Weighted clusters for the spin-1/2 XXZ model in a field on the face-centred cubic lattice, Δ = 3, h = 8

Spins 1/2 sit on the infinite face-centred cubic lattice. Its 3D cell has one site (A), and A(1,0,0) is A shifted by (1,0,0) cells. Each cell's six bonds are equivalent, with J = 1: A–A(1,0,0), A–A(0,1,0), A–A(0,0,1), A–A(1,−1,0), A–A(1,0,1), A–A(0,1,1).
H = Σ J (SˣᵢSˣⱼ + SʸᵢSʸⱼ + Δ SᶻᵢSᶻⱼ) − h Σ Sᶻᵢ counts each bond once, with Δ = 3, h = 8 and ħ = 1. Bound the ground-state energy per site, e.

Bounds are rounded outwards (lower ones down, upper ones up), and a tiny safety margin can shift even round values. Gaps and percentages come from the printed numbers.

Let t be the mean of ⟨SˣSˣ + SʸSʸ⟩ over the bonds, z that of ⟨SᶻSᶻ⟩ over the bonds and m that of ⟨Sᶻ⟩ over the sites. Then e = 6t + 18z − 8m. Let each bond take the field (2/3)|J| from each end. One bond splits by its total Sᶻ, with levels −1.25, −0.25, 1/12, 17/12. Term by term, e ≥ −6 × 1.25 = −7.5000.

Any state bounds e from above. These repeat a unit along the given cell vectors, perhaps with commuting or disjoint gates on top, so that interval arithmetic can evaluate them on the infinite lattice.
optimized unit | repeated by | e ≤
four unentangled spins | (1,1,1) (1,0,2) (1,−1,−1) | −2 + 10⁻⁶
four spins with 24 commuting gates exp(−iθSᶻSᶻ), one a bond, in local axes | (1,1,1) (1,0,2) (1,−1,−1) | −2.0660
one 16-site cluster | (3,−1,1) (1,1,3) (0,2,0) | −2.0348
one 16-site cluster joined by four 4-site gates | (3,−1,1) (1,1,3) (0,2,0) | −2.0507

For Anderson's cluster bound, spread one cell's total couplings, 6 for t, 18 for z and −8 for m, over the matching terms in a cluster, to make an operator W. Averaged over its symmetry copies, ⟨W⟩ = e in the ground state, so e ≥ λ for its lowest eigenvalue λ. The weights can be tuned, and other terms added with weights that cancel over equivalent places, since neither changes that average. These are six of 49 clusters tried with tuned weights, each the best trade-off of bound and simplicity in its size range, except III, picked as a weaker contrast:
I, a tetrahedron: A, A(1,0,0), A(0,1,0), A(0,0,−1)
II, a bond with four of its 18 neighbours: A, A(1,0,0), A(0,1,0), A(0,0,−1), A(1,−1,0), A(1,0,1)
III, a square with two of its 26 neighbours: A, A(1,0,0), A(1,1,1), A(0,1,1), A(0,1,0), A(1,0,1)
IV, a triangle with six of its 22 neighbours: A, A(1,0,0), A(0,0,−1), A(1,−1,0), A(0,−1,−1), A(1,−1,−1), A(1,0,1), A(1,0,−1), A(−1,0,−1)
V, A with eleven of its twelve neighbours: A, A(−1,0,0), A(0,1,1), A(0,−1,−1), A(0,−1,0), A(0,0,1), A(−1,1,0), A(−1,0,−1), A(0,1,0), A(0,0,−1), A(1,−1,0), A(1,0,1)
VI, A with its twelve neighbours: A, A(1,0,0), A(−1,0,0), A(0,1,0), A(0,−1,0), A(0,0,1), A(0,0,−1), A(1,−1,0), A(−1,1,0), A(1,0,1), A(−1,0,−1), A(0,1,1), A(0,−1,−1)

The table has certified lower bounds on e, with the number of free weights in brackets. The gap is from a row's best bound to the best trial state's energy, relative to that energy's magnitude, 2.0660.
cluster | sites | bonds | equal weights | tuned weights | added pair terms | added three-site terms | gap | seconds
I | 4 | 6 | −2.5001 | none free | none free | none free | 21% | <0.1
II | 6 | 11 | −3.6576 | −2.4089 (5) | none free | −2.3409 (9) | 13% | 1
III | 6 | 12 | −3.1842 | none free | none free | none free | 54% | 0.4
IV | 9 | 21 | −2.8765 | −2.3237 (10) | −2.3222 (12) | −2.2940 (53) | 11% | 3
V | 12 | 31 | −2.9073 | −2.2231 (22) | −2.2216 (40) | −2.1820 (252)* | 5.6% | 65
VI | 13 | 36 | −2.7497 | −2.2000 (3) | none free | not run | 6.5% | 4
A * marks a search that stopped early. On V, tuned weights close 81% of the gap from −2.9073, added pair terms 0.18% and added three-site terms 4.7%. The 4 sites of I beat the 6 of III by 0.6841.

Number the sites of IV from 1 to 9. Each row's terms share its weight evenly.
for | terms | equal weight | mean in a ground state of that W | tuned weight
t | 1–2, 1–3, 2–3 | 6/7 | −0.166 | 1.01
t | 1–4, 1–5, 2–4, 2–6, 3–5, 3–6 | 12/7 | −0.112 | 1.86
t | 1–7, 1–9, 2–7, 2–8, 3–8, 3–9 | 12/7 | −0.051 | 1.9
t | 4–5, 4–6, 5–6 | 6/7 | −0.165 | 0.49
t | 4–7, 5–9, 6–8 | 6/7 | −0.006 | 0.74
z | 1–2, 1–3, 2–3 | 18/7 | −0.083 | 3.71
z | 1–4, 1–5, 2–4, 2–6, 3–5, 3–6 | 36/7 | −0.079 | 6.13
z | 1–7, 1–9, 2–7, 2–8, 3–8, 3–9 | 36/7 | −0.056 | 5.26
z | 4–5, 4–6, 5–6 | 18/7 | −0.079 | 0.4
z | 4–7, 5–9, 6–8 | 18/7 | 0.054 | 2.5
m | 1, 2, 3 | −8/3 | −0.107 | −4.25
m | 4, 5, 6 | −8/3 | 0.123 | −2.12
m | 7, 8, 9 | −8/3 | 0.484 | −1.63
Equal weights let m be −0.107 on site 1 but 0.484 on the equivalent site 7. Tuning gives these two terms the weights −1.4 and −0.54, and both means become 0.145 in a mixture of the tuned W's lowest states. For total Sᶻ = −1/2, 1/2, 3/2, 5/2, 7/2, W's lowest levels are −2.1288, −2.3229, −2.3241, −2.3228, −1.4277, and no other sector goes below the least of them. With these rounded weights, interval Cholesky factorization proves W ≥ −2.3242, so e ≥ −2.3242. The table's −2.3237 comes from a separate certificate, with the weights tuned to seven decimals.

That optimum still tells apart operators that the lattice makes equivalent. Added terms equalize the set below, the best of up to four tried, using one of the two further free weights.
added terms | mean beforehand | weight
Sᶻ₁Sᶻ₈, Sᶻ₃Sᶻ₇, Sᶻ₂Sᶻ₉ | 0.058 | 0.1016
Sᶻ₄Sᶻ₈, Sᶻ₅Sᶻ₇, Sᶻ₅Sᶻ₈, Sᶻ₆Sᶻ₇, Sᶻ₄Sᶻ₉, Sᶻ₆Sᶻ₉ | 0.035 | −0.1016
The 13 earlier weights are now 0.9394, 1.8807, 1.9246, 0.5264, 0.7289, 3.866, 5.9719, 5.3526, 0.3175, 2.492, −4.2765, −2.065, −1.6585. With this rounding, W ≥ −2.3226, so e ≥ −2.3226, a gain of 0.0016. The table's −2.3222 comes from a separate certificate, with all twelve free weights tuned to seven decimals.

The best lower bound is the table's entry for V with added three-site terms, whose certificate isn't printed. So −2.1820 ≤ e ≤ −2.0660, which is 0.0660 to 0.1820 below the unentangled state's −2. Diagonalizing 15 sites with periods (2,1,2) (2,−2,−1) (1,1,−1) gives an uncertified −1.9210, which the upper bound rules out for the infinite lattice.
uncertified mean | optimum of cluster V | best trial state | difference × coefficient in e
t | −0.0657 | −0.0194 | 0.2778
z | −0.0206 | 0.0028 | 0.4212
m | 0.1771 | 0.2499 | −0.5824
The last column adds up to 0.1166, which differs from cluster V's gap of 0.1160 as its optimum's means are only approximate.

Retuning cluster V, without added terms, at other values of h gives these bounds, beside its uncertified means:
h | e ≥ | t | z | m
2 | −1.7289 | −0.06 | −0.07 | 0.02
4 | −1.7826 | −0.07 | −0.07 | 0.04
6 | −1.9217 | −0.08 | −0.05 | 0.10
10 | −2.6582 | −0.04 | 0.003 | 0.24
12 | −3.1605 | −0.04 | 0.01 | 0.25
16 | −4.1960 | −0.05 | 0.03 | 0.28
Used as a trial state at another h, the original ground state has energy e + (−m)(h − 8), which can't be below that row's bound. Since e ≤ −2.0660, h = 16 gives m ≤ (−4.1960 + 2.0660)/(−8) ≤ 0.267 and h = 6 gives m ≥ (−1.9217 + 2.0660)/2 ≥ 0.072.